Choosing moments to bound the energy of a 16-site piece of the square lattice in the attractive Hubbard model

The sites, with one orbital each, lie on a square grid:

 1   2   3   4       5   6
 7   8   9  10  11  12  13
            14  15  16

The 21 nearest-neighbour bonds are 1–2–3–4, 5–6, 7–8–…–13, 14–15–16, 1–7, 2–8, 3–9, 4–10, 5–12, 6–13, 10–14, 11–15 and 12–16. The Hamiltonian is H = −t Σ hᵢⱼ + U Σ nᵢ↑nᵢ↓, where hᵢⱼ = Σσ (c†ᵢσ cⱼσ + h.c.) hops along a bond. Here t = 1 and U = −4, so energies are in units of t.

E₀ is the lowest energy of this finite lattice model with 16 electrons. Which of nine families of constraints raise a lower bound on it most cheaply?

Bounds are rounded outwards (lower ones down, upper ones up). Unless stated otherwise, gaps and percentages come from the printed numbers.

The one-electron levels are ±2.835, ±2.482, ±1.925, ±1.436, ±0.762, ±0.549, ±0.389 and 0 (twice), so 16 free electrons leave an open shell, with two in the two orbitals at 0, at a total of −20.76. With the interaction, the best determinant found gives E₀ ≤ −40.432, and a matrix-product state of bond dimension 200 gives E₀ ≤ −42.133. Their difference, 1.701, serves as the correlation energy.

A ground state makes the matrix ⟨A†B⟩ positive semidefinite for A, B in any list of operators, and has ⟨A†(Σnᵢ − 16)⟩ = 0, so the least ⟨H⟩ under these conditions is a lower bound. The first list has 1, cᵢσ, nᵢ, nᵢ↑nᵢ↓, cᵢ↑cᵢ↓, the spins Sᵢ and their adjoints. Averaging over spin rotations, particle–hole conjugation and the symmetry (5↔13) leaves 495 unknown moments, and the bound is −52.756, which up to rounding is the free value plus U for eight pairs. No state has the optimal moments found. They make site 15 empty, single and double with probabilities p₀ = 0.500, p₁ = 0.000 and p₂ = 0.500, for which Cauchy–Schwarz limits √(⟨h₁₁,₁₅⟩² + ⟨h₁₄,₁₅⟩² + ⟨h₁₅,₁₆⟩²) to √(8p₁)(√p₀ + √p₂) = 0.00, yet they have √(0.325² + 1.423² + 1.227²) = 1.91.

At site 2 the equations of motion are
  [c₂↑, H] = −c₁↑ − c₃↑ − c₈↑ − 4n₂↓c₂↑,
  [n₂↓c₂↑, H] = −4n₂↓c₂↑ − (n₂↓c₁↑ − S⁻₂c₁↓ + c†₁↓c₂↑c₂↓) − (n₂↓c₃↑ − S⁻₂c₃↓ + c†₃↓c₂↑c₂↓) − (n₂↓c₈↑ − S⁻₂c₈↓ + c†₈↓c₂↑c₂↓).
They suggest some of these nine candidates, each taken together with adjoints, spin-rotated images and i ↔ j:
- Hubbard operators: nᵢ↓cᵢ↑ on the 16 sites
- bond hops: c†ᵢσ cⱼσ′ on the 21 bonds
- spin-dressed electrons: Sᶻᵢcⱼ↑ + S⁻ᵢcⱼ↓ on the 21 bonds
- pair-dressed holes: c†ⱼ↓cᵢ↑cᵢ↓ on the 21 bonds
- spin-3/2 operators: S⁺ᵢcⱼ↓ on the 21 bonds
- electron triples: cᵢ↑cᵢ↓cⱼ↑ on the 21 bonds
- distant spin dressings: Sᶻᵢcₖ↑ + S⁻ᵢcₖ↓ on the 26 pairs i, k two bonds apart
- distant pair dressings: c†ₖ↓cᵢ↑cᵢ↓ on the 26 pairs i, k two bonds apart
- two-site density matrices: ρ ⪰ 0 on the 21 bonds

Each round tries every candidate left. The table gives the share of the remaining gap that it closes, and in brackets the moments that it adds. Of those that close at least 2% and a third of the round's largest share, the best per added moment is kept. A row ends when its family is kept, and too large means over 3500 moments. Nothing tried in round 4 reaches 2%, so we stop there. Figures for sets whose bounds aren't printed use unrounded values.

candidate | round 1 | round 2 | round 3 | round 4
Hubbard operators | 81% (155)
bond hops | 56% (899) | 0% (899) | <0.1% (899) | too large
spin-dressed electrons | 38% (581) | 10% (811) | 13% (1578) | too large
pair-dressed holes | 0% (529) | 10% (778) | 15% (1556)
spin-3/2 operators | 0% (400) | 0% (381) | 0% (313) | too large
electron triples | 0% (400) | 0% (381) | 0% (381) | too large
distant spin dressings | 0% (779) | 15% (1079)
distant pair dressings | 0% (840) | 12% (1140) | too large | too large
two-site density matrices | 26% (19) | 0% (0) | 0% (0) | <0.1% (0)

round | added | moments | largest block | seconds for the kept set | E₀ ≥ | gap/correlation energy
1 | Hubbard operators | 650 | 30 | 0.2 | −44.145 | 118%
2 | distant spin dressings | 1729 | 77 | 2.2 | −43.843 | 101%
3 | pair-dressed holes | 3285 | 115 | 12 | −43.589 | 86%

The distant spin dressings work together with the Hubbard operators: they raise the bound by under 0.001 in round 1, but by 0.302 in round 2. Once the Hubbard operators are in, the gain from bond hops falls from 5.919 to under 0.001. Leaving one family out of the final set multiplies its gap by 6.9 (Hubbard operators), 1.24 (distant spin dressings) and 1.17 (pair-dressed holes).

Here are some uncertified moments of the optima found, beside the symmetry-averaged trial state's.

moment | round 1 | round 2 | round 3 | trial state
⟨n₁↑n₁↓⟩ | 0.423 | 0.427 | 0.423 | 0.408
⟨n₂↑n₂↓⟩ | 0.413 | 0.414 | 0.410 | 0.396
⟨n₃↑n₃↓⟩ | 0.404 | 0.404 | 0.399 | 0.387
⟨n₄↑n₄↓⟩ | 0.431 | 0.433 | 0.428 | 0.412
⟨n₅↑n₅↓⟩ | 0.435 | 0.437 | 0.434 | 0.425
⟨n₆↑n₆↓⟩ | 0.419 | 0.427 | 0.421 | 0.411
⟨n₇↑n₇↓⟩ | 0.424 | 0.428 | 0.424 | 0.411
⟨h₁₂⟩ | 0.891 | 0.863 | 0.862 | 0.836
⟨h₁₇⟩ | 0.982 | 0.942 | 0.939 | 0.965
⟨h₂₃⟩ | 0.880 | 0.918 | 0.920 | 0.881
⟨h₂₈⟩ | 0.619 | 0.560 | 0.564 | 0.510
⟨h₃₄⟩ | 0.939 | 0.913 | 0.912 | 0.902
⟨h₃₉⟩ | 0.682 | 0.636 | 0.641 | 0.588
⟨h₄,₁₀⟩ | 0.807 | 0.792 | 0.796 | 0.768

With the multipliers checked in interval arithmetic, the families kept give −43.589 ≤ E₀ ≤ −42.133. For other values of U, here is the bracket with the first list and Hubbard operators, and the share of it that one more family closes.

U | −8 | −2 | 1 | 2 | 4 | 8 | 16
E₀ ≤ | −70.101 | −30.273 | −17.216 | −14.273 | −10.132 | −6.101 | −3.285
E₀ ≥ | −72.294 | −31.416 | −17.714 | −15.416 | −12.145 | −8.294 | −4.856
bond hops | 0% | 0% | 0% | 0% | 0% | 0% | 0%
spin-dressed electrons | 9% | 11% | 52% | 54% | 55% | 57% | 59%
pair-dressed holes | 14% | 8% | 4% | 3% | 3% | 3% | 2%
spin-3/2 operators | 0% | 0% | 0% | 0% | 0% | 0% | 0%
electron triples | 0% | 0% | 0% | 0% | 0% | 0% | 0%
distant spin dressings | 6% | 25% | 50% | 45% | 39% | 31% | 18%
distant pair dressings | 8% | 14% | 16% | 9% | 4% | 1% | 0.2%
two-site density matrices | 0% | 0% | 0% | 0% | 0% | 0% | 0%